Anticommutation bounds for Ising bonds with mixed axes on a sawtooth chain of 6 triangles

With Pauli matrices X, Y, Z on 13 sites, H is the sum of
XᵢXⱼ on i–j = 1–2, 1–3, 3–5, 5–7, 6–7, 7–8, 7–9, 9–11, 11–13, 12–13
3ZᵢZⱼ on i–j = 2–3, 11–12
YᵢYⱼ on i–j = 3–4, 4–5, 5–6, 8–9, 9–10, 10–11
Bound its lowest eigenvalue E₀.

Bounds, including those on the stars' eigenvalues, are rounded outwards (lower ones down, upper ones up). Percentages come from the printed bounds.

The 18 terms alone give E₀ ≥ −16×1 − 2×3 = −22. If strings P anticommute in pairs, (Σ cP)² = Σ c². Split H into such groups, and add up their minima:
  X₁X₃ + 3Z₂Z₃ + Y₃Y₄ ≥ −√11
  X₅X₇ + Y₄Y₅ ≥ −√2
  X₆X₇ + Y₅Y₆ ≥ −√2
  X₇X₈ + Y₈Y₉ ≥ −√2
  X₇X₉ + Y₉Y₁₀ ≥ −√2
  X₉X₁₁ + 3Z₁₁Z₁₂ + Y₁₀Y₁₁ ≥ −√11
  the 4 terms left, one by one, ≥ −4
So E₀ ≥ −4×1 − 2×√11 − 4×√2 ≥ −16.291.

Halving some terms between two groups does better:
  X₁X₂ + 1.5Z₂Z₃ ≥ −√3.25
  X₁X₃ + 1.5Z₂Z₃ + Y₃Y₄ ≥ −√4.25
  X₃X₅ + 0.5Y₅Y₆ ≥ −√1.25
  X₅X₇ + Y₄Y₅ ≥ −√2
  X₆X₇ + 0.5Y₅Y₆ ≥ −√1.25
  X₇X₈ + Y₈Y₉ ≥ −√2
  X₇X₉ + 0.5Y₉Y₁₀ ≥ −√1.25
  X₉X₁₁ + 0.5Y₉Y₁₀ ≥ −√1.25
  X₁₁X₁₃ + 1.5Z₁₁Z₁₂ + Y₁₀Y₁₁ ≥ −√4.25
  X₁₂X₁₃ + 1.5Z₁₁Z₁₂ ≥ −√3.25
So E₀ ≥ −2×√3.25 − 2×√4.25 − 4×√1.25 − 2×√2 ≥ −15.030.

Or split H into stars, each with half of each of one site's bonds. Their lowest eigenvalues are at least −1 for {1,4,10,13}, −1.582 for {2,12}, −1.871 for {3,11}, −1.415 for {5,9}, −0.708 for {6,8} and −2 for {7}, so E₀ ≥ −17.152.

From above, take a stabilizer state with X₇X₈ = X₇X₉ = Z₂Z₃ = Z₁₁Z₁₂ = Y₄Y₅ = Y₅Y₆ = −1. The other 12 terms average 0, as each anticommutes with one of these (X₁X₂ with Z₂Z₃, X₁X₃ with Z₂Z₃, X₃X₅ with Z₂Z₃, X₅X₇ with Y₄Y₅, X₆X₇ with Y₅Y₆, X₉X₁₁ with Z₁₁Z₁₂, X₁₁X₁₃ with Z₁₁Z₁₂, X₁₂X₁₃ with Z₁₁Z₁₂, …). So E₀ ≤ −2×3 − 4×1 = −10.

A Lanczos vector on 8192 states certifies E₀ ≤ −13.93136. Relative to that upper bound, the groups are 7.9% off, the stars 23% and the stabilizer state 28%. A moment bound minimizes ⟨H⟩ requiring only ⟨O†O⟩ ≥ 0, for O in the span of 1 and:
  the 39 single Paulis (46 moments after symmetry): no gain over −22
  the 18 terms, knowing only which anticommute (Lovász): E₀ ≥ −14.483, 4.0% off
  the terms, with their true products (79 moments): E₀ ≥ −14.483, 4.0% off
  + all strings on a site or bond (300 moments, 0.1 s): E₀ ≥ −13.979, 0.34% off
  + products of touching terms (477 moments, 0.2 s): E₀ ≥ −13.93144, <0.001% off
  + products of any two terms (1448 moments, 3 s): E₀ ≥ −13.93137, <0.001% off

Uncertified means of each type of term:
term | Lovász | last relaxation | a ground state
XX | −0.692 | −0.674 | −0.674
ZZ | −0.680 | −0.708 | −0.708
YY | −0.581 | −0.491 | −0.491